Hydrogen in a 120° wedge of a ball: Temple and Lehmann bounds

In atomic units, H = −½∇² − 1/r acts in the 3D continuum region r < 1.5, 0 < φ < 2π/3, with ψ = 0 at r = 1.5 and ψ = 0 on the flat part of the boundary. The wave function is regular at r = 0. Enclose E, the lowest level with the angular factor (sin θ)^(3/2) sin(3φ/2). Levels are counted within that sector.

Bounds, including intermediate ones, are rounded outwards (lower ones down, upper ones up). Gaps and percentages come from the printed numbers.

If E < ρ ≤ E₂, the second level, then (H − E)(H − ρ) ≥ 0. That gives Temple's E ≥ ⟨H⟩ − variance/(ρ − ⟨H⟩) whenever ⟨H⟩ < ρ. Removing the wall at r = 1.5 lowers every level, to the Coulomb level n = 3/2 + 2 = 7/2, so E₂ ≥ −1²/(2·3.5²) ≥ −0.04082. A share 0.071 of the kinetic energy holds −1/r above its level n = 5/2, −0.08/0.071. The other 0.929 sees the empty cavity, whose second level exceeds 15.74, so E₂ ≥ 0.929·15.74 − 0.08/0.071 ≥ 13.49. The tangent 1/r ≤ (15/32)/r² + 8/15 turns the empty cavity's Bessel order 2 into 7/4. That function's second positive zero exceeds 8.073, so E₂ ≥ 8.073²/4.5 − 8/15 ≥ 13.94. Rounding down, take ρ = 13.9.

The angular factor is an eigenfunction of the angular Laplacian with eigenvalue −15/4. Put r = 1.5x and write the radial function as r^(3/2) f(x). On 0 < x < 1,
  Hf = [−2x f″ − 10f′ − 6f]/(9x).
The measure is x⁵ dx, and f needs f(1) = 0. The first three basis functions are
  f₁ = 1 − x,  Hf₁ = (4/9)/x + 2/3
  f₂ = x − x²,  Hf₂ = −(10/9)/x + 2 + (2/3)x
  f₃ = x² − x³,  Hf₃ = −8/3 + 4x + (2/3)x²
i, j | ⟨fᵢ, fⱼ⟩ | ⟨fᵢ, Hfⱼ⟩ | ⟨Hfᵢ, Hfⱼ⟩
1, 1 | 1/168 | 29/945 | 98/405
1, 2 | 1/252 | 17/756 | 76/315
2, 2 | 1/360 | 1/54 | 313/1134
1, 3 | 1/360 | 13/756 | 457/1890
2, 3 | 1/495 | 29/1890 | 335/1134
3, 3 | 1/660 | 4/297 | 104/315

Alone, f₁ has ⟨H⟩ = 232/45 ≈ 5.156 and variance 14.07. Subtracting 14.07/8.744 ≈ 1.609 gives E ≥ 3.54.
The 2×2 secular equation 45ε² − 972ε + 3580 = 0 has roots 4.7104 and 16.890 (rounded up), so E ≤ 4.7104. Lehmann's vector, which maximizes the Temple bound, is near
  f = 7f₁ − 5f₂ = 7 − 12x + 5x²,
  Hf = (26/3)/x − 16/3 − (10/3)x,
with ⟨H⟩ = 212/45 ≈ 4.71111 and variance 0.2245. Subtracting 0.2245/9.189 ≈ 0.02443 gives E ≥ 4.6866.
The 3×3 secular equation 189ε³ − 10584ε² + 146388ε − 473968 = 0 has roots 4.7021, 14.490 and 36.809 (rounded up), so E ≤ 4.7021. Lehmann's vector is near
  f = 9f₁ + f₂ − 6f₃ = 9 − 8x − 7x² + 6x³,
  Hf = (26/9)/x + 24 − (70/3)x − 4x²,
with ⟨H⟩ = 56240/11919 ≈ 4.7185 and variance 0.2204. Subtracting 0.2204/9.182 ≈ 0.0240 gives E ≥ 4.6945.

More polynomials close the gap, which is given relative to Δ = E₂ − E ≈ 9.59:
functions | Ritz upper | Temple with Ritz's vector | Lehmann lower | gap/Δ | seconds
1 | 5.2 | 3.5 | 3.5 | 0.18 | 0.001
2 | 4.711 | 4.682 | 4.687 | 0.0025 | 0.002
3 | 4.7021 | 4.6805 | 4.6945 | 7.9e-4 | 0.003
4 | 4.700152 | 4.700092 | 4.700113 | 4.1e-6 | 0.003
6 | 4.700145110 | 4.700145084 | 4.700145089 | 2.2e-9 | 0.006

The lower bound that each floor gives, with three functions (the last is min Hψ/ψ for a polynomial with one node):
floor | ρ | Lehmann
free atom | −0.04082 | no bound
shared kinetic energy | 13.49 | 4.69353
inverse-square tangent | 13.94 | 4.69461
local energy | 14.28 | 4.69573
At ρ = 13.9, raising the lower bound from 4.6945 to 4.700145089 closes 74% of the 3-function gap.

The sector's lowest level of H + g/r is concave in g, with slope ⟨1/r⟩. Local-energy bounds put it above 4.81739 at g = 0.1, above 4.58262 at g = −0.1 and below 4.70015 at g = 0. The two chords give 1.1724 ≤ ⟨1/r⟩ ≤ 1.1753.